Testing a bound from the variance for a linear rotor in an axial field

(a) A linear rotor has H = L² + V with V = 2 cos θ + 10 cos³θ, in units of its rotational constant. E₀ is its lowest energy with L_z = 1. Writing ψ = f(θ) sin θ e^(iϕ) turns H into −∇² + V on f, where ∇²f = f″ + 3f′ cot θ, with weight sin³θ, and V gains the constant 2. With c = cos θ ∈ [−1, 1] and the constant 2 included, V = 10c³ + 2c + 2. The state f = 1 − 2c has mean energy η and variance σ². Let C = η − σ²/4, which is Temple's formula with the free problem's first spacing. Prove or refute the claim E₀ ≥ C.
(b) As in (a), with V = 16 cos θ + 10 cos³θ (which becomes 10c³ + 16c + 2).

Bounds are rounded outwards (lower ones down, upper ones up), energy variances are rounded up, and in the proof C is rounded towards E₀. Gaps and percentages come from the rounded numbers as printed.

(a) For f = 1 − 2c, (H − 1)f = −20c⁴ + 10c³ − 4c² − 8c + 1. Averaging over the normalized measure, ⟨cⁿ⁺²⟩/⟨cⁿ⟩ = (n + 1)/(n + 5) and odd moments vanish, so ⟨c²⟩ = 1/5, ⟨c⁴⟩ = 3/35, ⟨c⁶⟩ = 1/21 and ⟨c⁸⟩ = 1/33. Then
  ‖f‖² = ⟨4c² − 4c + 1⟩ = 4/5 + 1 = 9/5
  (f, (H − 1)f) = ⟨40c⁵ − 40c⁴ + 18c³ + 12c² − 10c + 1⟩ = −24/7 + 12/5 + 1 = −1/35
  ‖(H − 1)f‖² = ⟨400c⁸ − 400c⁷ + 260c⁶ + 240c⁵ − 184c⁴ + 84c³ + 56c² − 16c + 1⟩ = 400/33 + 260/21 − 552/35 + 56/5 + 1 = 4835/231
so η = 1 + (−1/35)/(9/5) = 62/63 and σ² = (4835/231)/(9/5) − (1/63)² < 11.7. Exactly, σ² = 507664/43659, so C = 62/63 − (507664/43659)/4 < −1.92. Temple's inequality would need a proof that the rest of the spectrum in this sector lies above 62/63 + 4 = 314/63.

For real W(θ), integrating ‖f′ + Wf‖² by parts gives H = A†A + U, with A = d/dθ + W and U = V + div W − W², where div W = W′ + 3W cot θ. As A†A ≥ 0, E₀ ≥ inf U, and a number lies under U if the difference can be written with no negative term. With W = ac sin θ, U = a²c⁴ + 10c³ + (5a − a²)c² + 2c + 2 − a, and inf U is largest near a = 2.43. For W = (5c/2) sin θ,
  div W = 25c²/2 − 5/2 and W² = 25c²/4 − 25c⁴/4
  U = 25c⁴/4 + 10c³ + 25c²/4 + 2c − 1/2
  U + 1 = 25c⁴/4 + 10c³ + 25c²/4 + 2c + 1/2 = 2(c + 1/2)² + (25/4)c²(c + 4/5)² + c²/4 ≥ 0
so E₀ ≥ −1. That exceeds C, so the claim is true here.

Upper bound. The mean energy of any trial state is at least E₀. Take f = 1 − c, so that f′ = sin θ. Averaging over the normalized measure, ⟨cⁿ⁺²⟩/⟨cⁿ⟩ = (n + 1)/(n + 5) and odd moments vanish, so ⟨c²⟩ = 1/5 and ⟨c⁴⟩ = 3/35. Then
  norm = ⟨c² − 2c + 1⟩ = 1/5 + 1 = 6/5
  kinetic = ⟨−c² + 1⟩ = −1/5 + 1 = 4/5
  potential = ⟨10c⁵ − 20c⁴ + 12c³ − 2c² − 2c + 2⟩ = −12/7 − 2/5 + 2 = −4/35
and E₀ ≤ (4/5 − 4/35)/(6/5) = 4/7 < 0.58.

A more flexible state does better. Take f = 1 − 2c + 2c², so that f′ = (2 − 4c) sin θ. With ⟨c⁶⟩ = 1/21 as well,
  norm = ⟨4c⁴ − 8c³ + 8c² − 4c + 1⟩ = 12/35 + 8/5 + 1 = 103/35
  kinetic = ⟨−16c⁴ + 16c³ + 12c² − 16c + 4⟩ = −48/35 + 12/5 + 4 = 176/35
  potential = ⟨40c⁷ − 80c⁶ + 88c⁵ − 48c⁴ + 10c³ + 8c² − 6c + 2⟩ = −80/21 − 144/35 + 8/5 + 2 = −454/105
and E₀ ≤ (176/35 − 454/105)/(103/35) = 74/309 < 0.24.

So −1.00 ≤ E₀ ≤ 0.24, a gap of 10% of the height above the bottom of the well (12.0). Numerically (uncertified) E₀ ≈ −0.009. On the same scale the lower bound misses it by 8.3%, and the upper bounds 0.58 and 0.24 by 4.9% and 2.1%. C ≈ −1.923 lies below the numerical E₀ by 16% of that scale. The next level in this sector is near 5.32, against η ≈ 0.984.

(b) For f = 1 − 2c, (H + 5)f = −20c⁴ + 10c³ − 32c² − 6c + 7. Averaging over the normalized measure, ⟨cⁿ⁺²⟩/⟨cⁿ⟩ = (n + 1)/(n + 5) and odd moments vanish, so ⟨c²⟩ = 1/5, ⟨c⁴⟩ = 3/35, ⟨c⁶⟩ = 1/21 and ⟨c⁸⟩ = 1/33. Then
  ‖f‖² = ⟨4c² − 4c + 1⟩ = 4/5 + 1 = 9/5
  (f, (H + 5)f) = ⟨40c⁵ − 40c⁴ + 74c³ − 20c² − 20c + 7⟩ = −24/7 − 4 + 7 = −3/7
  ‖(H + 5)f‖² = ⟨400c⁸ − 400c⁷ + 1380c⁶ − 400c⁵ + 624c⁴ + 524c³ − 412c² − 84c + 49⟩ = 400/33 + 460/7 + 1872/35 − 412/5 + 49 = 16157/165
so η = −5 + (−3/7)/(9/5) = −110/21 and σ² = (16157/165)/(9/5) − (5/21)² < 54.4. Exactly, σ² = 790868/14553, so C = −110/21 − (790868/14553)/4 < −18.82. Temple's inequality would need a proof that the rest of the spectrum in this sector lies above −110/21 + 4 = −26/21.

With W = a sin θ, U = 10c³ + a²c² + (4a + 16)c + 2 − a², and inf U is largest near a = −3.47. For W = −(7/2) sin θ,
  div W = −14c and W² = 49/4 − 49c²/4
  U = 10c³ + 49c²/4 + 2c − 41/4
  U + 83/8 = 10c³ + 49c²/4 + 2c + 1/8 = (c + 1/10)²(10c + 101/10) + (3/20)(c − 2/5)² ≥ 0
so E₀ ≥ −83/8 > −10.38. That exceeds C, so the claim is true here.

Upper bound. Take f = 1 − 2c, so that f′ = 2 sin θ. Averaging over the normalized measure, ⟨cⁿ⁺²⟩/⟨cⁿ⟩ = (n + 1)/(n + 5) and odd moments vanish, so ⟨c²⟩ = 1/5 and ⟨c⁴⟩ = 3/35. Then
  norm = ⟨4c² − 4c + 1⟩ = 4/5 + 1 = 9/5
  kinetic = ⟨−4c² + 4⟩ = −4/5 + 4 = 16/5
  potential = ⟨40c⁵ − 40c⁴ + 74c³ − 56c² + 8c + 2⟩ = −24/7 − 56/5 + 2 = −442/35
and E₀ ≤ (16/5 − 442/35)/(9/5) = −110/21 < −5.23.

A more flexible state does better. Take f = 1 − 6c + 7c², so that f′ = (6 − 14c) sin θ. With ⟨c⁶⟩ = 1/21 as well,
  norm = ⟨49c⁴ − 84c³ + 50c² − 12c + 1⟩ = 21/5 + 10 + 1 = 76/5
  kinetic = ⟨−196c⁴ + 168c³ + 160c² − 168c + 36⟩ = −84/5 + 32 + 36 = 256/5
  potential = ⟨490c⁷ − 840c⁶ + 1284c⁵ − 1366c⁴ + 642c³ − 92c² − 8c + 2⟩ = −40 − 4098/35 − 92/5 + 2 = −6072/35
and E₀ ≤ (256/5 − 6072/35)/(76/5) = −1070/133 < −8.04.

So −10.38 ≤ E₀ ≤ −8.04, a gap of 14% of the height above the bottom of the well (16.7). Numerically (uncertified) E₀ ≈ −9.325. On the same scale the lower bound misses it by 6.3%, and the upper bounds −5.23 and −8.04 by 25% and 7.7%. C ≈ −18.824 lies below the numerical E₀ by 57% of that scale. The next level in this sector is near 2.50, against η ≈ −5.24.